Bazley against Temple for masses 2, 1 and 5 and charges −3/4, −1 and 3

In the 3D continuum (ħ = 1), three particles with masses 2, 1 and 5 and charges −3/4, −1 and 3 have
H = p₁²/4 + p₂²/2 + p₃²/10 + 3/(4r₁₂) − 9/(4r₁₃) − 3/r₂₃.
E is the bottom of the spectrum at zero total momentum.

Final and intermediate bounds are rounded outwards (lower ones down, upper ones up), with the masses around a fixed centre rounded up. Gaps come from the printed bounds.

1. Bazley's projection. Since p₃² = (p₁ + p₂)² = p₁²/4 − p₂²/3 + (4/3)((3/4)p₁ + p₂)², the kinetic energy is at least that of masses 1.82 and 1.08 around a fixed centre. Without 3/(4r₁₂) the ground state is exp(−4.095r₁₃ − 3.24r₂₃), at −4.606875 − 4.86 = −9.466875, and the next level is 3.45515625 higher. That alone gives E ≥ −9.467. The bare ground state has ⟨r₁₂⟩ = 3/8.19 + 3/6.48 − (3·4.095² + 7·4.095·3.24 + 3·3.24²)/(2·7.335³) ≤ 0.6080, so by Cauchy–Schwarz 3/(4r₁₂) is at least (3/4)/0.6080 times its projector. That lifts this one state and leaves the next level where it is.
E ≥ −9.466875 + min((3/4)/0.6080, 3.45515625) ≥ −8.234. It also shows that H's second level is at least −6.012.

2. Screened exponents. For ψ = exp(−3r₁₃ − 2.2r₂₃),
Hψ/ψ = −6.054 − 0.15/r₁₃ − 0.36/r₂₃ + 3/(4r₁₂) − 1.32·cos θ, with θ the angle at 3.
1/r₁₃ has mean and standard deviation 3, and 1/r₂₃ has 2.2; cos θ has mean 0 and variance 1/3. These are independent. Particle 2's cloud has the potential 1/r − (2.2 + 1/r)e^(−4.4r), and ⟨1/r₁₂²⟩ = ∫k dk/((1 + k²/36)(1 + k²/19.36))².
⟨1/r₁₂⟩ = 3·2.2·(3² + 3·3·2.2 + 2.2²)/5.2³ ≈ 1.5790282
⟨1/r₁₂²⟩ = 2·6.6²·13.84/4.16² − 8·6.6⁴·ln(3/2.2)/4.16³ ≈ 4.2754533, so Var(1/r₁₂) ≈ 1.7821
⟨1/(r₁₂r₁₃)⟩ = 3²·2.2·7.4/5.2² ≈ 5.4186391, so their covariance is about 0.68155
⟨1/(r₁₂r₂₃)⟩ = 2.2²·3·8.2/5.2² ≈ 4.4032544, so their covariance is about 0.92939
⟨cos θ/r₁₂⟩ = 6.6²/5.2³ ≈ 0.30980
H's mean is −6.054 − 0.15·3 − 0.36·2.2 + (3/4)·1.5790282, between −6.112 and −6.111, so E ≤ −6.111. Its variance, about (0.15·3)² + (0.36·2.2)² + 1.32²/3 + (9/16)·1.7821 − 0.225·0.68155 − 0.54·0.92939 − 1.98·0.30980, is at most 1.145.
Temple's inequality, mean − variance/(second level − mean), gives E ≥ −6.112 − 1.145/(6.111 − 6.012) ≥ −17.678.

3. Retuned exponents, aimed at Temple's bound. For ψ = exp(−3.04r₁₃ − 2.29r₂₃),
Hψ/ψ = −6.38102 − 0.122/r₁₃ − 0.252/r₂₃ + 3/(4r₁₂) − 1.39232·cos θ.
1/r₁₃ has mean and standard deviation 3.04, and 1/r₂₃ has 2.29.
⟨1/r₁₂⟩ = 3.04·2.29·(3.04² + 3·3.04·2.29 + 2.29²)/5.33³ ≈ 1.626180
⟨1/r₁₂²⟩ = 2·6.9616²·14.4857/3.9975² − 8·6.9616⁴·ln(3.04/2.29)/3.9975³ ≈ 4.531107, so Var(1/r₁₂) ≈ 1.8866
⟨1/(r₁₂r₁₃)⟩ = 3.04²·2.29·7.62/5.33² ≈ 5.676533, so their covariance is about 0.73295
⟨1/(r₁₂r₂₃)⟩ = 2.29²·3.04·8.37/5.33² ≈ 4.696946, so their covariance is about 0.97299
⟨cos θ/r₁₂⟩ = 6.9616²/5.33³ ≈ 0.32006
H's mean is −6.38102 − 0.122·3.04 − 0.252·2.29 + (3/4)·1.626180, between −6.110 and −6.109, so E ≤ −6.109. Its variance, about (0.122·3.04)² + (0.252·2.29)² + 1.39232²/3 + (9/16)·1.8866 − 0.183·0.73295 − 0.378·0.97299 − 2.08848·0.32006, is at most 1.008.
Temple's inequality gives E ≥ −6.110 − 1.008/(6.109 − 6.012) ≥ −16.502.

Result: −8.234 ≤ E ≤ −6.111. Relative to the trial state's total binding, 6.111, the gaps are 54.9% (no repulsion), 34.7% (Bazley), 189% (Temple, screened exponents) and 170% (Temple, retuned exponents). A large basis gives −6.152 (uncertified), 2.082 above the lower bound and 0.041 below the upper. By Eckart's inequality, the ground state's weight in exp(−3r₁₃ − 2.2r₂₃) is at least (6.111 − 6.012)/(8.234 − 6.012) ≥ 0.04.

Second case. Three particles with masses 2, 1 and 5 and charges −3/4, −1 and 4 have
H = p₁²/4 + p₂²/2 + p₃²/10 + 3/(4r₁₂) − 3/r₁₃ − 4/r₂₃.

1. Bazley's projection. Since p₃² = (p₁ + p₂)² = p₁²/4 − p₂²/3 + (4/3)((3/4)p₁ + p₂)², the kinetic energy is at least that of masses 1.82 and 1.08 around a fixed centre. Without 3/(4r₁₂) the ground state is exp(−5.46r₁₃ − 4.32r₂₃), at −8.19 − 8.64 = −16.83, and the next level is 6.1425 higher. That alone gives E ≥ −16.83. The bare ground state has ⟨r₁₂⟩ = 3/10.92 + 3/8.64 − (3·5.46² + 7·5.46·4.32 + 3·4.32²)/(2·9.78³) ≤ 0.4560, so by Cauchy–Schwarz 3/(4r₁₂) is at least (3/4)/0.4560 times its projector.
E ≥ −16.83 + min((3/4)/0.4560, 6.1425) = −7213/475 ≥ −15.186. It also shows that H's second level is at least −10.688.

2. Unscreened exponents. For ψ = exp(−4.29r₁₃ − 3.33r₂₃),
Hψ/ψ = −13.094775 + 0.003/r₁₃ − 0.004/r₂₃ + 3/(4r₁₂) − 2.85714·cos θ, with θ the angle at 3.
1/r₁₃ has mean and standard deviation 4.29, and 1/r₂₃ has 3.33; cos θ has mean 0 and variance 1/3. These are independent. Particle 2's cloud has the potential 1/r − (3.33 + 1/r)e^(−6.66r), and ⟨1/r₁₂²⟩ = ∫k dk/((1 + k²/73.6164)(1 + k²/44.3556))².
⟨1/r₁₂⟩ = 4.29·3.33·(4.29² + 3·4.29·3.33 + 3.33²)/7.62³ ≈ 2.33602
⟨1/r₁₂²⟩ = 2·14.2857²·29.493/7.3152² − 8·14.2857⁴·ln(4.29/3.33)/7.3152³ ≈ 9.34282, so Var(1/r₁₂) ≈ 3.8858
⟨1/(r₁₂r₁₃)⟩ = 4.29²·3.33·10.95/7.62² ≈ 11.5575, so their covariance is about 1.5360
⟨1/(r₁₂r₂₃)⟩ = 3.33²·4.29·11.91/7.62² ≈ 9.75770, so their covariance is about 1.9788
⟨cos θ/r₁₂⟩ = 14.2857²/7.62³ ≈ 0.46125
H's mean is −13.094775 + 0.003·4.29 − 0.004·3.33 + (3/4)·2.33602, between −11.344 and −11.343, so E ≤ −11.343. Its variance, about (0.003·4.29)² + (0.004·3.33)² + 2.85714²/3 + (9/16)·3.8858 + 0.0045·1.5360 − 0.006·1.9788 − 4.28571·0.46125, is at most 2.926.
Temple's inequality, mean − variance/(second level − mean), gives E ≥ −11.344 − 2.926/(11.343 − 10.688) ≥ −15.812.

3. Screened exponents. For ψ = exp(−4r₁₃ − 3.1r₂₃),
Hψ/ψ = −11.366 − 0.2/r₁₃ − 0.28/r₂₃ + 3/(4r₁₂) − 2.48·cos θ.
1/r₁₃ has mean and standard deviation 4, and 1/r₂₃ has 3.1.
⟨1/r₁₂⟩ = 4·3.1·(4² + 3·4·3.1 + 3.1²)/7.1³ ≈ 2.17608
⟨1/r₁₂²⟩ = 2·12.4²·25.61/6.39² − 8·12.4⁴·ln(4/3.1)/6.39³ ≈ 8.10764, so Var(1/r₁₂) ≈ 3.3723
⟨1/(r₁₂r₁₃)⟩ = 4²·3.1·10.2/7.1² ≈ 10.0361, so their covariance is about 1.3318
⟨1/(r₁₂r₂₃)⟩ = 3.1²·4·11.1/7.1² ≈ 8.46427, so their covariance is about 1.7184
⟨cos θ/r₁₂⟩ = 12.4²/7.1³ ≈ 0.42960
H's mean is −11.366 − 0.2·4 − 0.28·3.1 + (3/4)·2.17608, between −11.402 and −11.401, so E ≤ −11.401. Its variance, about (0.2·4)² + (0.28·3.1)² + 2.48²/3 + (9/16)·3.3723 − 0.3·1.3318 − 0.42·1.7184 − 3.72·0.42960, is at most 2.622.
Temple's inequality gives E ≥ −11.402 − 2.622/(11.401 − 10.688) ≥ −15.080.

4. Retuned exponents, aimed at Temple's bound. For ψ = exp(−4.14r₁₃ − 3.17r₂₃),
Hψ/ψ = −12.0282 − 0.102/r₁₃ − 0.196/r₂₃ + 3/(4r₁₂) − 2.62476·cos θ.
1/r₁₃ has mean and standard deviation 4.14, and 1/r₂₃ has 3.17.
⟨1/r₁₂⟩ = 4.14·3.17·(4.14² + 3·4.14·3.17 + 3.17²)/7.31³ ≈ 2.23625
⟨1/r₁₂²⟩ = 2·13.1238²·27.1885/7.0907² − 8·13.1238⁴·ln(4.14/3.17)/7.0907³ ≈ 8.56480, so Var(1/r₁₂) ≈ 3.5640
⟨1/(r₁₂r₁₃)⟩ = 4.14²·3.17·10.48/7.31² ≈ 10.6558, so their covariance is about 1.3977
⟨1/(r₁₂r₂₃)⟩ = 3.17²·4.14·11.45/7.31² ≈ 8.91435, so their covariance is about 1.8254
⟨cos θ/r₁₂⟩ = 13.1238²/7.31³ ≈ 0.44093
H's mean is −12.0282 − 0.102·4.14 − 0.196·3.17 + (3/4)·2.23625, between −11.395 and −11.394, so E ≤ −11.394. Its variance, about (0.102·4.14)² + (0.196·3.17)² + 2.62476²/3 + (9/16)·3.5640 − 0.153·1.3977 − 0.294·1.8254 − 3.93714·0.44093, is at most 2.380.
Temple's inequality gives E ≥ −11.395 − 2.380/(11.394 − 10.688) ≥ −14.767.

Result: −14.767 ≤ E ≤ −11.401. Relative to the trial state's total binding, 11.401, the gaps are 47.6% (no repulsion), 33.2% (Bazley), 38.7% (Temple, unscreened exponents), 32.3% (Temple, screened exponents) and 29.5% (Temple, retuned exponents). A large basis gives −11.473 (uncertified). By Eckart's inequality, the ground state's weight in exp(−4r₁₃ − 3.1r₂₃) is at least (11.401 − 10.688)/(14.767 − 10.688) ≥ 0.17.